Young-diagram inequalities for an SU(5) strip with two sites, two hexagons and one octagon per cell

For each n ∈ ℤ, the sites aₙ and bₙ have five states (colours), P swaps two sites, and

H = Σₙ [P(aₙ, bₙ) + 2 P(aₙ, bₙ₊₁) + P(bₙ, aₙ₊₂)].

Bound the ground-state energy per cell, e, in exact rationals.

Bounds are rounded outwards (lower ones down, upper ones up), but values after ≈ are rounded to the nearest. The gap and percentages come from the printed bounds.

Averaged over n, let x = ⟨P(aₙ, bₙ)⟩, y = ⟨P(aₙ, bₙ₊₁)⟩ and z = ⟨P(bₙ, aₙ₊₂)⟩, so that e = x + 2y + z. A block here is two groups of sites, with one coupling inside each and one between them. The sum P(A) of all swaps in a group equals Σ(column − row) over the boxes of its Young diagram, which has at most five rows and is written by row lengths. The swaps across are P(A; B) = P(A ∪ B) − P(A) − P(B), and α⊗β → γ gives the diagrams of A, B and A ∪ B. A block's lowest level, averaged over its images under the lattice's symmetries, is a linear inequality on the means, and a linear program combines these.

Single bonds give x ≥ −1, y ≥ −1 and z ≥ −1, so e ≥ −1 − 2 − 1 = −4. Such blocks of three, four, five or six gain nothing in x, y and z alone.

Bring in the uncoupled p = ⟨P(aₙ, aₙ₊₁) + P(bₙ, bₙ₊₁)⟩/2, which must cancel in the end:
- 2P(b₁, b₂; a₁) − P(b₁, b₂) is least for [11]⊗[1] → [111], at 2(−3 + 1) − (−1) = −3, tied with [2]⊗[1] → [21], so 2x + 2y − p ≥ −3.
- P(b₁, a₂, b₃, a₄; b₂, a₃) is least for [211]⊗[11] → [21111], at −9 + 2 + 1 = −6, so x + z + 2p ≥ −3.
Then e = (2/5)(2x + 2y − p) + (1/5)(x + z + 2p) + (6/5)y + (4/5)z ≥ −6/5 − 3/5 − 6/5 − 4/5 = −19/5 = −3.8. An optimal point is x = −4/5, y = −1, z = −1, p = −3/5.

Bring in the uncoupled q = ⟨P(aₙ, aₙ₊₂) + P(bₙ, bₙ₊₂)⟩/2 and r = ⟨P(aₙ, aₙ₊₃) + P(bₙ, bₙ₊₃)⟩/2, which must cancel in the end:
- P(a₁, b₃, a₄; a₂, b₂, a₃) is least for [111]⊗[21] → [21111], at −9 + 3 − 0 = −6, tied with [21]⊗[111] → [21111], so x + 2y + z + 3p + 2q ≥ −6.
- 3P(a₁, a₂, a₄; b₂) − P(a₁, a₂, a₄) is least for [111]⊗[1] → [1111], at 3(−6 + 3) − (−3) = −6, tied with [21]⊗[1] → [211] and [3]⊗[1] → [31], so 3x + 3y + 3z − p − q − r ≥ −6.
- P(a₁, a₄) is ±1, so r ≥ −1.
Then e = (1/9)(x + 2y + z + 3p + 2q) + (2/9)(3x + 3y + 3z − p − q − r) + (1/9)(2x + 2y − p) + (8/9)y + (2/9)z + (2/9)r ≥ −2/3 − 4/3 − 1/3 − 8/9 − 2/9 − 2/9 = −11/3 ≈ −3.6667. An optimal point is x = −2/3, y = −1, z = −1, p = −1/3, q = −2/3, r = −1.

All two-group blocks of up to six among seven consecutive sites (ordered a₁, b₁, a₂, …), with 9 unknowns, give e ≥ −149/41 ≈ −3.6341 from 9 inequalities, a separate certificate that is not printed. The uncoupled p, q and r were picked with hindsight, by trying subsets of the means in this program's certificate.

From above, take products of antisymmetrized blocks. A swap is −1 inside one, and between blocks its mean is the chance of equal colours. Periods of 1, 2, 3, 4 and 5 cells were searched.
- Single sites, repeated every cell: give colour 1 to a₁ and colour 2 to b₁. Then x = 0, y = 0 and z = 0, so e ≤ 0.
- Pairs, repeated every two cells: antisymmetrize a₁b₂ in colours {1, 2} and a₂b₃ in colours {3, 4}. Then x = 0, y = −1 and z = 0, so e ≤ −2.
- Up to five sites, repeated every four cells: antisymmetrize a₁a₂b₂b₃ in colours {1, 2, 3, 4} and a₃a₄b₄b₅ in colours {1, 2, 3, 5}. Then x = (2×3/16 − 2×1)/4 = −13/32, y = −1 and z = (2×1/4 + 2×3/16)/4 = 7/32, so e ≤ −35/16 = −2.1875.

Numerically, weighted clusters of 7 sites certify e ≥ −3.415 (0.1 s), and a matrix-product state of bond dimension 32 certifies e ≤ −2.505 (22 s). The gap between the rational bounds −149/41 (from all two-group blocks) and −35/16 is 1.447, about 44% of the best upper bound's depth below the infinite-temperature energy of 0.8.

The matrix-product state has x = −0.516, y = −0.896, z = −0.198, p = −0.236, q = 0.301 and r = 0.040 (uncertified).